Five particles with an exponential well in two dimensions: the lowest level of each permutation symmetry

Five particles of equal mass move in the two-dimensional continuum at zero total momentum, with H = Σpᵢ²/2m + Σv(rᵢⱼ) over 10 pairs and v(r) = −12 exp(−r). Units are ħ = m = 1. Functions of their positions are sorted by Young diagrams, from the symmetric [5] to the antisymmetric [1,1,1,1,1]. Bound the bottom E of the spectrum for each diagram. Which orderings follow?

Bounds and ranges are rounded outwards (lower ends down, upper ends up). Gaps come from the printed numbers.

Pairs. At zero total momentum H is the sum over pairs of ap² + v with a = 2/5 (Hall–Post), so an even pair is above that operator's lowest even level, and an odd pair above its lowest odd one (0 if there is none). These are at least −6.350 and −3.473. On average, even pairs outnumber odd ones by the diagram's content, Σ(column − row).
Stars. H is also half the sum, over each choice of a central particle, of the others moving independently around it in ap² + v with a = 1/4 (Lévy-Leblond). They must fill its levels as if each column of the diagram were one kind of fermion. Let Fₙ be the sum of the lowest n states; labels such as 1p count the levels within a partial wave. A column of length n then contributes [(5 − n)Fₙ + nFₙ₋₁]/2. The lowest states are at or above −7.041 (1s), −4.397 (1p ×2) and −3.074 (2s).
diagram | content | even, odd pairs | pairs: E ≥
[5] | 10 | 10, 0 | −63.50
[4,1] | 5 | 7.5, 2.5 | −56.31
[3,2] | 2 | 6, 4 | −52.00
[3,1,1] | 0 | 5, 5 | −49.12
[2,2,1] | −2 | 4, 6 | −46.24
[2,1,1,1] | −5 | 2.5, 7.5 | −41.93
[1,1,1,1,1] | −10 | 0, 10 | −34.73
Stars beat pairs for none of these; for [1,1,1,1,1] they give 2.5 F₄ ≥ −47.28.

Upper bounds come from one determinant for each column, a product that has exactly that symmetry because the columns fill nested sets of oscillator orbitals, the lowest being exp(−r²/2s), filled in the order x, y, xx, xy, …. With Q quanta, their internal kinetic energy is (Q + 4)/2s, and their potential energy is a sum of Talmi integrals Iₖ, the means of v in the densities r²ᵏ exp(−r²/2s). As v is concave in r², any tangent α + λr² lies above it, and that solvable problem bounds E from the same side (envelope theory). The gap to the best lower bound is relative to the size of the lower bound.
diagram | Q | ⟨V⟩ | s | E ≤ | envelope: E ≤ | gap
[5] | 0 | 10I₀ | 0.128 | −63.04 | −56.89 | 0.72%
[4,1] | 1 | (15/2)I₀ + (5/2)I₁ | 0.147 | −55.42 | −48.62 | 1.6%
[3,2] | 2 | (23/4)I₀ + (7/2)I₁ + (3/4)I₂ | 0.165 | −48.60 | −41.36 | 6.5%
[3,1,1] | 2 | 5I₀ + 5I₁ | 0.164 | −48.12 | −41.36 | 2.0%
[2,2,1] | 3 | (7/2)I₀ + (11/2)I₁ + I₂ | 0.183 | −41.71 | −34.91 | 9.8%
[2,1,1,1] | 4 | (19/8)I₀ + (15/2)I₁ − (17/8)I₂ + (9/4)I₃ | 0.204 | −36.51 | −29.14 | 13%
[1,1,1,1,1] | 6 | (79/8)I₁ − (19/4)I₂ + (39/8)I₃ | 0.246 | −26.04 | −19.32 | 25%

What follows. The bounds order 19 of the 21 pairs of diagrams, through chains of these steps: [5] is below [4,1]; [4,1] is below [3,2] and [3,1,1]; [3,2] and [3,1,1] are below [2,2,1] and [2,1,1,1]; [2,2,1] and [2,1,1,1] are below [1,1,1,1,1]. The step from [5] to [4,1] costs between 6.7 and 8.1.